Bazley's bounds for two anyons with statistics parameter 1/4 in a trap, with inverse-quartic repulsion

Two anyons in a plane gain the phase exp(iπα), α = 1/4, on exchange, and their wavefunction vanishes at contact. They have H = ½(p₁² + p₂² + r₁² + r₂²) + V in oscillator units, with V = 10/r⁴ at distance r. E is the second level with relative angular momentum −2 + α and an unexcited centre of mass.

Bounds are rounded outwards (lower ones down, upper ones up). Gaps and other percentages come from the printed numbers.

Write the state as f(r) times the free r^(7/4) exp(−r²/4). On f, H = 15/4 + K + V, and means ⟨…⟩ have the weight r^(9/2) exp(−r²/2). Here Krᵏ = k rᵏ − k(k + 7/2) rᵏ⁻², so Kr² = −11 + 2r². ⟨Krᵏ⟩ = 0 gives ⟨r⁻⁴⟩ = 4/21, ⟨r⁻²⟩ = 2/7, ⟨r²⟩ = 11/2, ⟨r⁴⟩ = 165/4, ⟨r⁶⟩ = 3135/8 and ⟨r⁸⟩ = 72105/16.

K has eigenfunctions f₀ = 1 and f₁ = 1 − (2/11)r², at 0 and 2, and ⟨f₁²⟩ = ⟨1 − (4/11)r² + (4/121)r⁴⟩ = 1 − 2 + 15/11 = 4/11. If P projects on the first n, Schwarz's inequality gives Bazley's V ≥ P(PV⁻¹P)⁻¹P. K plus this smaller operator is an n × n matrix with all other levels untouched, so its levels are lower bounds. V⁻¹ = r⁴/10 needs
⟨f₀|r⁴|f₀⟩ = ⟨r⁴⟩ = 165/4
⟨f₀|r⁴|f₁⟩ = ⟨r⁴ − (2/11)r⁶⟩ = 165/4 − 285/4 = −30
⟨f₁|r⁴|f₁⟩ = ⟨r⁴ − (4/11)r⁶ + (4/121)r⁸⟩ = 165/4 − 285/2 + 6555/44 = 525/11.
Normalized, V⁻¹ ≈ [[4.125, −4.975], [−4.975, 13.13]], which is inverted before rounding.
For n = 2, inverting and adding K gives [[0.4466, 0.1693], [0.1693, 2.1404]], with second eigenvalue 1.2935 + √(0.8469² + 0.1693²) ≈ 2.157 < 4, so E − 15/4 ≥ 2.157.

From above, ⟨1/r⁴ − (2/11)/r²⟩ = 4/21 − 4/77 = 32/231 and ⟨1/r⁴ − (4/11)/r² + 4/121⟩ = 4/21 − 8/77 + 4/121 = 304/2541 give the Ritz matrix [[1.905, 2.297], [2.297, 5.290]], with second eigenvalue 3.5975 + √(1.6925² + 2.297²) ≈ 6.451. Here are the bounds on E − 15/4, with gaps relative to V's shift of this level, about 0.827.
n | lower | upper | gap
2 | 2.157 | 6.451 | 519%
3 | 2.388 | 2.957 | 69%
4 | 2.578 | 2.868 | 35%
8 | 2.805 | 2.831 | 3.1%
16 | 2.8268 | 2.8293 | 0.30%
32 | 2.82713 | 2.82760 | 0.057%
The last step divides the gap by 0.30/0.057 ≈ 5.3, and 66% of the rest is the lower bound's, measured from the middle of the final enclosure. Inner projections and Rayleigh–Ritz on 24 powers of r, odd ones included (0.23 s), give 2.82743905 ≤ E − 15/4 ≤ 2.82743965. Altogether 6.57743905 ≤ E ≤ 6.57743965.